Lower bounds from spin-reflection positivity for 1,1-diphenylethylene in the Pariser–Parr–Pople model

The molecule is C₁₄H₁₂, with the SMILES C=C(c1ccccc1)c1ccccc1. Its 14 carbons, numbered in that order, have one π orbital each, and the 15 bonds are 1–2–…–8, 9–10–11–12–13–14, 2–9, 3–8 and 9–14. The Hamiltonian is H = −Σ tᵢⱼhᵢⱼ + U Σ nᵢ↑nᵢ↓ + Σ Vᵢⱼ(nᵢ − 1)(nⱼ − 1), where hᵢⱼ = Σσ (c†ᵢσ cⱼσ + h.c.) hops along a bond. The hopping tᵢⱼ is 2.6 eV on 1–2, 2.2 eV on 2–3 and 2–9, and 2.4 eV on the other bonds, with U = 11.13 eV. The geometry is idealized as flat, with bonds of 1.4 Å, regular rings, radial bonds from the rings and 120° angles in the chains; 1–2–3–8 and 1–2–9–10 are trans. The last sum has each pair of atoms once. At r Å apart, Vᵢⱼ is the Mataga–Nishimoto form U/(1 + Ur/14.4) rounded to 0.01 eV, which at the shortest distances gives 5.35 eV at 1.40 Å, 3.87 eV at 2.425 Å and 3.52 eV at 2.80 Å.

E(M) is the lowest energy of this finite lattice model with 14 π electrons and Sᶻ = M, that is, with total spin at least M. We certify these energies and the spin gap.

Bounds are rounded outwards (lower ones down, upper ones up), unless marked ≈. Differences and percentages come from the printed numbers.

Atoms 1, 3, 5, 7, 9, 11 and 13 form one sublattice, against seven in the other, and we start from half the difference, M = 0. Exchange particles and holes for the down spins, with a sign on one sublattice. A state becomes a 3432×3432 matrix W, indexed by the occupations a of seven up electrons and b of seven down holes. H acts as L(W) = TW + WT + D∘W, where T is the spinless hopping, ∘ multiplies entries, and D(a, b) = ½Σᵢⱼ Vᵢⱼ(aᵢ − bᵢ)(aⱼ − bⱼ) with Vᵢᵢ = 11.13 eV. Moving one electron from atom 1 to 2 costs D = 11.13 − 5.35 = 5.78 eV. The matrix V has no eigenvalue below 4.47 eV, so the cross term −a·Vb is minus a Gram matrix.

Replacing a Hermitian W by |W| can't raise that term and changes no other, so some lowest state has W₀ ⪰ 0 (Lieb). If W ≻ 0 and L(W) ⪰ eW, then E(0) tr(W₀W) = tr(W₀L(W)) ≥ e tr(W₀W). This matrix form of Barta's bound needs only 3432×3432 factorizations for 11,778,624 amplitudes. The Hückel levels are ±5.432, ±4.800, ±3.671, ±2.400 (three times) and ±1.502 eV. W = 1 has L(W) = 2T, so the lowest seven give e ≈ 2×(−22.605) = −45.210 eV. The best determinant found gives −24.43642 eV and a converged Lanczos vector −27.84539 eV. Errors below are measured from the latter, as shares of the correlation energy between the two, 3.40897 eV.

The matrix exp(−βT) is a projected spin-density-wave state, and multiplying its entries by exp(−gD), a Jastrow factor, keeps it positive (β and g are in 1/eV). With tr W² = 1 and δ = 10⁻⁷ added to the diagonal, the largest e and the Rayleigh quotient bracket E(0) (a dash is below −100):

β | g = 0 | g = 0.05 | g = 0.07
0.3 | [−85, −24.6] | [−30.4, −23.7] | [−31.2, −22.7]
0.5 | [–, −25.4] | [−35.9, −26.88] | [−29.0, −26.7]
1.5 | [–, −24.1] | [–, −27.04] | [−93, −27.49]

The best lower bound here, at β = 0.5 and g = 0.07, errs by 34%, and the best upper bound, at β = 1.5 and g = 0.07, by 10%. The latter state's own lower bound is worse than that of W = 1. Lanczos vectors grown from W = 1 needn't be positive, so δ is tuned for their lower bounds.

steps | least eigenvalue of W | δ | E(0) ≥ | error | E(0) ≤ | error
8 | −0.01 | 0.3 | −33.20 | 157% | −26.432 | 41%
16 | −0.002 | 0.03 | −36.28 | 247% | −27.8438 | 0.047%

After 84 Lanczos steps, W's eigenvalues begin 0.847, 0.237, 0.205, 0.186 and 0.120, and 440 of the 3432 are below 10⁻⁷. With δ = 10⁻¹⁰ it proves −27.84541 ≤ E(0) ≤ −27.84539 eV, in 320 s. Other sectors go the same way.

M | size of W | free electrons | E(M) ≥ | E(M) ≤ | E(M) − E(M − 1)
0 | 3432 | −45.210 | −27.8455 | −27.8453 | –
1 | 3003 | −42.206 | −25.7284 | −25.7283 | [2.1169, 2.1172]
2 | 2002 | −37.406 | −22.9730 | −22.9729 | [2.7553, 2.7555]
3 | 1001 | −32.606 | −19.8279 | −19.8278 | [3.1450, 3.1452]
4 | 364 | −27.806 | −16.1298 | −16.1297 | [3.6980, 3.6982]
5 | 91 | −20.464 | −11.6742 | −11.6741 | [4.4555, 4.4557]
6 | 14 | −10.864 | −6.1937 | −6.1935 | [5.4804, 5.4807]
7 | 1 | 0.000 | 0.0000 | 0.0000 | [6.1935, 6.1937]

So the ground state is a singlet, and the lowest state of higher spin is 2.1169 to 2.1172 eV above it, against 3.004 eV for free electrons.